Weighted clusters for the transverse-field Ising ferromagnet on an eight-coordinated tetragonal net, h = 6

Spins 1/2 with Pauli matrices X, Y, Z sit on an infinite eight-coordinated tetragonal net. Its 3D cell has two sites (A1, A2), and A2(0,1,0) is A2 shifted by (0,1,0) cells. Each cell's eight bonds are equivalent, with J = −1: A1–A2, A1–A2(0,1,0), A1–A2(2,0,0), A1–A2(0,1,−1), A1–A2(0,−1,−1), A1–A2(2,1,0), A1–A2(1,1,−1), A1–A2(1,−1,−1).
H = Σ J ZᵢZⱼ − h Σ Xᵢ counts each bond once, with h = 6. Bound the ground-state energy per site, e.

Bounds are rounded outwards (lower ones down, upper ones up), and a tiny safety margin can shift even round values. Unless stated otherwise, gaps and percentages come from the printed numbers.

Let z be the mean of ⟨ZZ⟩ over the bonds and x that of ⟨X⟩ over the sites. Then e = −4z − 6x. A site's X term anticommutes with its half of its bonds, of norm 4. Their squares add, so e ≥ −√(6² + 4²) ≥ −7.2112.

Any state bounds e from above. These repeat a unit along the given cell vectors, perhaps with commuting or disjoint gates on top, so that interval arithmetic can evaluate them on the infinite lattice.
optimized unit | repeated by | e ≤
two unentangled spins | (1,0,0) (0,1,0) (0,0,1) | −6.25 + 10⁻⁶
two spins with 8 commuting gates exp(−iθSᶻSᶻ), one a bond, in local axes | (1,0,0) (0,1,0) (0,0,1) | −6.2960
one 16-site cluster | (2,1,1) (1,−2,−1) (0,1,−1) | −6.2664
one 16-site cluster joined by four 4-site gates | (2,−1,1) (1,2,0) (1,−1,−1) | −6.2769

For Anderson's cluster bound, spread one cell's total couplings, −8 for z and −12 for x, over the matching terms in a cluster, to make an operator W. Averaged over its symmetry copies, ⟨W⟩ = 2e in the ground state, so e ≥ λ/2 for its lowest eigenvalue λ. The weights can be tuned, and other terms added with weights that cancel over equivalent places, since neither changes that average. These are six of 50 clusters tried with tuned weights, each the best trade-off of bound and simplicity in its size range, except V, picked as a weaker contrast:
I, A1 with four of its eight neighbours: A1, A2(0,1,−1), A2(1,1,−1), A2(0,1,0), A2
II, A1 with six of its eight neighbours: A1, A2(0,1,−1), A2(1,1,−1), A2(0,1,0), A2(2,1,0), A2, A2(0,−1,−1)
III, A1 with its eight neighbours: A1, A2, A2(0,1,0), A2(2,0,0), A2(0,1,−1), A2(0,−1,−1), A2(2,1,0), A2(1,1,−1), A2(1,−1,−1)
IV, A1 with its eight neighbours and two further sites: A1, A2(0,1,−1), A2(1,1,−1), A2(0,1,0), A2(2,1,0), A2, A2(2,0,0), A2(0,−1,−1), A2(1,−1,−1), A1(−1,0,0), A1(0,−1,0)
V, a square with four of its 24 neighbours and three further sites: A1, A2, A1(0,−1,0), A2(2,0,0), A1(0,1,1), A1(0,−1,1), A1(1,1,1), A1(1,−1,1), A2(1,0,0), A2(1,2,0), A2(1,−2,0)
VI, A1 with its eight neighbours and four further sites: A1, A2, A2(0,1,0), A2(2,0,0), A2(0,1,−1), A2(0,−1,−1), A2(2,1,0), A2(1,1,−1), A2(1,−1,−1), A1(2,0,0), A1(−2,0,0), A1(0,2,0), A1(0,−2,0)

The table has certified lower bounds on e, with the number of free weights in brackets. The gap is from a row's best bound to the best trial state's energy, relative to that energy's magnitude, 6.2960.
cluster | sites | bonds | equal weights | tuned weights | added pair terms | added three-site terms | gap | seconds
I | 5 | 4 | −6.8871 | −6.6004 (3) | −6.6004 (5) | −6.6004 (7) | 4.8% | <0.1
II | 7 | 6 | −6.8748 | −6.4872 (5) | −6.4872 (18) | −6.4872 (64) | 3.0% | 0.2
III | 9 | 8 | −6.8853 | −6.4229 (1) | none free | none free | 2.0% | 0.2
IV | 11 | 12 | −6.7463 | −6.4061 (10) | −6.3960 (62) | not run | 1.6% | 4
V | 11 | 16 | −6.5563 | −6.4876 (7) | −6.4572 (28) | −6.4550 (106) | 2.5% | 37
VI | 13 | 16 | −6.6573 | −6.3947 (3) | −6.3796 (8) | not run | 1.3% | 7
On VI, tuned weights close 73% of the gap from −6.6573 and added pair terms 4.2%. The 9 sites of III beat the 11 of V by 0.0321.

Number the sites of IV from 1 to 11. Each row's terms share its weight evenly.
for | terms | equal weight | mean in a ground state of that W | tuned weight
z | 1–2, 1–7 | −4/3 | 0.498 | −2
z | 1–3, 1–5 | −4/3 | 0.407 | −1.8
z | 1–4, 1–9 | −4/3 | 0.407 | −1.8
z | 1–6, 1–8 | −4/3 | 0.498 | −2
z | 2–10, 7–11 | −4/3 | 0.421 | −0.2
z | 6–11, 8–10 | −4/3 | 0.421 | −0.2
x | 1 | −12/11 | 0.543 | −6.9
x | 2, 7 | −24/11 | 0.818 | −1.4
x | 3, 5 | −24/11 | 0.907 | −1.1
x | 4, 9 | −24/11 | 0.907 | −1.1
x | 6, 8 | −24/11 | 0.818 | −1.4
x | 10, 11 | −24/11 | 0.843 | −0.1
Equal weights let x be 0.543 on site 1 but 0.907 on the equivalent site 4. Tuning gives these two terms the weights −6.9 and −0.55, and both means become 0.841 in a mixture of the tuned W's lowest states. With these rounded weights, interval Cholesky factorization proves W ≥ −12.8140, so e ≥ −6.4070. The table's −6.4061 comes from a separate certificate, with the weights tuned to seven decimals.

That optimum still tells apart operators that the lattice makes equivalent. Added terms equalize the sets (a) and (b) in turn, each the best of up to four tried, using four of the 52 further free weights.
set | added terms | mean just before its turn | weight
(a) | Z₁Z₁₀, Z₁Z₁₁ | 0.264 | −1.3
(a) | Z₂Z₃, Z₅Z₇ | 0.332 | 0.7
(a) | Z₄Z₆, Z₈Z₉ | 0.332 | 0.6
(b) | Y₁Y₁₀, Y₁Y₁₁ | −0.022 | −0.6
(b) | Y₂Y₃, Y₅Y₇ | −0.011 | 0.3
(b) | Y₄Y₆, Y₈Y₉ | −0.011 | 0.3
The twelve earlier weights are now −2, −2, −2, −2, 0, 0, −8.2, −0.7, −0.7, −0.8, −0.8, −0.8. With this rounding, W ≥ −12.7948, so e ≥ −6.3974, a gain of 0.0096. With unrounded weights, the two steps bring 83% and 17% of the gain. The table's −6.3960 comes from a separate certificate, with all 62 free weights tuned to seven decimals.

The best lower bound is the table's entry for VI with added pair terms, whose certificate isn't printed. So −6.3796 ≤ e ≤ −6.2960, which is 0.0460 to 0.1296 below the unentangled state's −6.25. Quantum Monte Carlo on 1200 sites at temperature 1/10 gives an uncertified −6.2998 ± 0.0020, 95% of the way from the lower bound to the upper.
uncertified mean | optimum of cluster VI | best trial state | difference × coefficient in e
z | 0.3360 | 0.4021 | −0.2644
x | 0.8392 | 0.7813 | 0.3474
The last column adds up to 0.0830, which differs from cluster VI's gap of 0.0836 owing to rounding.

Retuning cluster IV, without added terms, at other values of h gives these bounds, beside its uncertified means:
h | e ≥ | z | x
0 | −4.0001 | 1.00 | 0.00
2 | −4.2512 | 0.94 | 0.25
4 | −5.0220 | 0.73 | 0.53
8 | −8.2233 | 0.16 | 0.95
10 | −10.1536 | 0.10 | 0.98
14 | −14.0948 | 0.06 | 0.99
Used as a trial state at another h, the original ground state has energy e + (−x)(h − 6), which can't be below that row's bound. Since e ≤ −6.2960, h = 8 gives x ≤ (−8.2233 + 6.2960)/(−2) ≤ 0.964 and h = 4 gives x ≥ (−5.0220 + 6.2960)/2 ≥ 0.637.